He⁺ in a spherical cavity with a screening cloud and a Robin wall: local-energy bounds

In atomic units, H = −½∇² − 2/r + 1 − (1/27)r² acts in the 3D continuum region r < 3, with ∂ψ/∂r = −0.25ψ at r = 3. The terms after the first two are the potential of a uniform cloud of charge −2 that fills the ball. Bound E, the lowest level with ℓ = 1, from both sides. Levels are counted within that sector.

Bounds are rounded outwards (lower ones down, upper ones up). Gaps come from the printed numbers.

Put r = 3x and write the radial function as r f(x). On 0 < x < 1,
  Hf = [−x f″ − 4f′ − (12 − 18x + 6x³)f]/(18x).
The boundary condition is f′(1) = −(7/4)f(1). If f > 0 inside, E lies between the extremes of the local energy e = Hf/f (Barta). For e to stay finite, f needs f′(0) = −3f(0) (the cusp).

For f = a₀ + a₁x + a₂x² that means 3a₀ + a₁ = 0 and 7a₀ + 11a₁ + 15a₂ = 0, so f = 15 − 45x + 26x². It has a zero between 0 and 1/2, since f(1/2) = −1, and gives no bound.

Degree 7 allows:
  f = 81 − 243x + 405x² − 456x³ + 367x⁴ − 207x⁵ + 73x⁶ − 12x⁷,
  f′ = −243 + 810x − 1368x² + 1468x³ − 1035x⁴ + 438x⁵ − 84x⁶,
  f″ = 810 − 2736x + 4404x² − 4140x³ + 2190x⁴ − 504x⁵,
  18x·Hf = 324x − 1026x² + 2000x³ − 2874x⁴ + 2718x⁵ − 1026x⁶ − 744x⁷ + 1026x⁸ − 438x⁹ + 72x¹⁰,
  e = (162 − 513x + 1000x² − 1437x³ + 1359x⁴ − 513x⁵ − 372x⁶ + 513x⁷ − 219x⁸ + 36x⁹)/(729 − 2187x + 3645x² − 4104x³ + 3303x⁴ − 1863x⁵ + 657x⁶ − 108x⁷).
Expand both polynomials in x^j(1 − x)^(9 − j):
j | numerator | denominator | ratio
0 | 162 | 729 | 0.2222
1 | 945 | 4374 | 0.2160
2 | 2728 | 12393 | 0.2201
3 | 4807 | 21411 | 0.2245
4 | 5421 | 24606 | 0.2203
5 | 4229 | 19431 | 0.2176
6 | 2306 | 10494 | 0.2197
7 | 822 | 3708 | 0.2217
8 | 166 | 774 | 0.2145
9 | 16 | 72 | 0.2222
The denominators are positive, so f has no other zero and e is a weighted mean of the ratios. Rows 8 and 3, rounded outwards, prove 0.2144 ≤ E ≤ 0.2246. Subdivision sharpens that to 0.2188 ≤ E ≤ 0.2223, with e least near x = 0.88.

Degree 8 does better:
  f = 445 − 1335x + 2227x² − 2525x³ + 2097x⁴ − 1301x⁵ + 579x⁶ − 166x⁷ + 23x⁸,
  f′ = −1335 + 4454x − 7575x² + 8388x³ − 6505x⁴ + 3474x⁵ − 1162x⁶ + 184x⁷,
  f″ = 4454 − 15150x + 25164x² − 26020x³ + 17370x⁴ − 6972x⁵ + 1288x⁶,
  18x·Hf = 1760x − 5304x² + 9000x³ − 10564x⁴ + 8730x⁵ − 3596x⁶ − 2192x⁷ + 4542x⁸ − 3060x⁹ + 996x¹⁰ − 138x¹¹,
  e = (880 − 2652x + 4500x² − 5282x³ + 4365x⁴ − 1798x⁵ − 1096x⁶ + 2271x⁷ − 1530x⁸ + 498x⁹ − 69x¹⁰)/(4005 − 12015x + 20043x² − 22725x³ + 18873x⁴ − 11709x⁵ + 5211x⁶ − 1494x⁷ + 207x⁸).
Expand both polynomials in x^j(1 − x)^(10 − j):
j | numerator | denominator | ratio
0 | 880 | 4005 | 0.21973
1 | 6148 | 28035 | 0.21930
2 | 20232 | 92133 | 0.21960
3 | 40846 | 185679 | 0.21998
4 | 55423 | 252792 | 0.21924
5 | 53078 | 242082 | 0.21926
6 | 36167 | 164556 | 0.21979
7 | 17169 | 78093 | 0.21985
8 | 5408 | 24660 | 0.21930
9 | 1025 | 4653 | 0.22029
10 | 87 | 396 | 0.21970
Rows 4 and 9 prove 0.21924 ≤ E ≤ 0.22029. Subdivision sharpens that to 0.21953 ≤ E ≤ 0.21987, with e least near x = 0.50.

The next level in the sector is Δ ≈ 1.21 higher. Polynomials fitted to flatten e about a numerical solution's energy, checked exactly, give:
degree | lower | upper | gap/Δ | seconds
4 | 0.03 | 0.42 | 0.32 | 0.008
6 | 0.2151 | 0.2245 | 0.0078 | 0.01
8 | 0.219666 | 0.219716 | 4.1e-5 | 0.02
10 | 0.2196902 | 0.2196921 | 1.6e-6 | 0.02
13 | 0.2196911627 | 0.2196911644 | 1.4e-9 | 0.03

At E ≈ 0.2197 the eigenfunction's series begins 1 − 3x + 5.00x² − 5.68x³ + 4.73x⁴ − 2.96x⁵, and f/445 begins 1 − 3x + 5.00x² − 5.67x³ + 4.71x⁴ − 2.92x⁵. The printed f of degree 8 has ⟨r⟩ ≈ 2.157, against 2.157 for the eigenfunction (both uncertified). Its bounds are 2.8e-4 Δ apart, while its mean energy is only 7.5e-9 Δ above E (from unrounded values).

Local-energy bounds on the lowest level at four values of ℓ:
ℓ | lower | upper
0 | −1.0333 | −1.0332
1 | 0.2196 | 0.2197
2 | 0.7006 | 0.7007
3 | 1.2618 | 1.2619
So E lies above the lowest level of ℓ = 0, and below every level of ℓ = 2 and 3.